Quantum energy of scalar vibrations on a three-dimensional net with coordination 5 and 6 at T = 1/4

The infinite net has sites A, B and C in each cell (r₁,r₂,r₃). The bonds are A–A(0,0,1), A–B, A–C, A–C(0,−1,0), B–B(0,0,1), B–C, B–C(1,0,0), C–C(0,0,1) and their translates, where a bare letter means cell 0. Each site has one displacement u, with mass 1. Bonds have energy ½κ(u − u′)², with κ = 1 on every bond. With ħ and Boltzmann's constant 1, bound W, the excess of the quantum over the classical mean energy per mode.

Bounds are rounded outwards (lower ones down, upper ones up), and the gaps between them come from the printed numbers.

W is the mean of g = T(y coth y − 1), y = 2√x, over the eigenvalues x = ω² of D, the matrix of force constants. As a sum of 2Tx/(x + ν²) over Matsubara frequencies ν, g(x) has derivatives of alternating sign. The absolute entries of D map the site weights (2, 2, 3) to (22, 22, 32), at most 11 times as much, so x ≤ 11.

Summing the squares in a row of Dᵏ gives the diagonal of D²ᵏ.
At A and B, D²: 5² + 5×1² = 30; D⁴: 30² + 11² + 3×10² + 9² + 6×2² + 8×1² = 1434; D⁶: 200² + 103² + 3×87² + 70² + 2×33² + 2×30² + 2×27² + 16² + 7×15² + 18×3² + 13×1² = 85658.
At C, D²: 6² + 6×1² = 42; D⁴: 42² + 2×12² + 2×11² + 2×10² + 8×2² + 8×1² = 2534; D⁶: 318² + 2×123² + 2×103² + 2×87² + 4×33² + 4×30² + 2×18² + 4×16² + 2×15² + 20×3² + 14×1² = 178010.

For k = 0, 1, …, the moments mₖ = ⟨xᵏ⟩ begin 1, 16/3, 34, 718/3, 5402/3, 42656/3, 116442, 2942312/3. The means of (11 − x)xᵏ begin 17/3, 74/3, 404/3, 832, 16766/3, 119890/3.

A Gauss, Radau or Lobatto rule replaces the spectrum by a few weighted nodes with the same moments up to order K, fixing none, one or both ends of x's range as nodes. The others are the roots of a polynomial that is orthogonal under the weight which vanishes at those ends. The rule integrates a Hermite interpolant of g, whose remainder has one sign, so rules with a node at 0 give lower bounds and the others upper bounds.
K = 1: Lobatto gives (17/33) g(0) + (16/33) g(11), so W ≥ 0.682.
   Gauss gives g(16/3), so W ≤ 0.905.
K = 2: Radau gives (25/153) g(0) + (128/153) g(51/8), so W ≥ 0.847.
   Radau gives (289/339) g(74/17) + (50/339) g(11) ≈ 0.677 + 0.208, so W ≤ 0.885.
K = 3: Lobatto gives (116/1111) g(0) + 0.8155 g(202/37) + (542/6765) g(11) ≈ 0 + 0.7490 + 0.1128, so W ≥ 0.861.
   Gauss, from the roots of 25x² − 261x + 542, gives 0.4760 g(2.860) + 0.5240 g(7.580) ≈ 0.2844 + 0.5904, so W ≤ 0.875.
K = 4: Radau, from the roots of 271x² − 3299x + 8870, gives 0.05517 g(0) + 0.57290 g(4.0089) + 0.37193 g(8.1646) ≈ 0 + 0.43069 + 0.43840, so W ≥ 0.8690.
   Radau, from the roots of 174x² − 1567x + 2686, gives 0.3480 g(2.303) + 0.6144 g(6.703) + 0.03762 g(11) ≈ 0.1783 + 0.6418 + 0.0530, so W ≤ 0.8731.
K = 5: Lobatto, from the roots of 5372x² − 58075x + 135862, gives 0.04068 g(0) + 0.46249 g(3.4237) + 0.47473 g(7.3870) + 0.02210 g(11) ≈ 0 + 0.31278 + 0.52648 + 0.03112, so W ≥ 0.8703.
   Gauss, from the roots of 1468x³ − 22817x² + 99689x − 107238, gives 0.202228 g(1.6035) + 0.557445 g(5.2316) + 0.240327 g(8.7078) ≈ 0.07911 + 0.49829 + 0.29451, so W ≤ 0.8720.
K = 6: Radau, from the roots of 17873x³ − 310157x² + 1607634x − 2364743, gives 0.02471 g(0) + 0.286256 g(2.51250) + 0.505415 g(5.87026) + 0.1836215 g(8.970617) ≈ 0 + 0.156108 + 0.485997 + 0.229080, so W ≥ 0.87118.
   Radau, from the roots of 182392x³ − 2585588x² + 10140611x − 9475182, gives 0.159886 g(1.36181) + 0.5077234 g(4.703147) + 0.321428 g(8.11104) + 0.0109625 g(11) ≈ 0.055088 + 0.423801 + 0.377365 + 0.015439, so W ≤ 0.87170.

Gaps are relative to the last row's midpoint, W ≈ 0.871, and some odd K are skipped.
K | W ≥ | W ≤ | gap/W
6 | 0.87118 | 0.87170 | 0.060%
7 | 0.87134 | 0.87155 | 0.024%
8 | 0.871454 | 0.871520 | 0.0076%
10 | 0.8714848 | 0.8714943 | 0.0011%
12 | 0.8714889 | 0.8714904 | 0.00017%
13 | 0.87148933 | 0.87148987 | 6.2×10⁻⁵%
These rules and 16 exact moments took 0.1 s. The Wigner–Kirkwood series begins 16/9 − 136/45 + 22976/2835 − 345728/14175 ≈ −17.53, with growing terms. Over a range of T, K = 8 gives:
T | W ≥ | W ≤
1 | 0.403894 | 0.403895
1/2 | 0.657460 | 0.657461
1/4 | 0.871454 | 0.871520
1/8 | 0.99356 | 0.99427
1/16 | 1.0553 | 1.0568

Taking diagonal elements on C alone, with moments 1, 6, 42, 318, 2534, 20948, …, bounds its kinetic energy per coordinate: 0.59616822 ≤ ⟨p²/2m⟩ ≤ 0.59616849, where classically it is 1/8.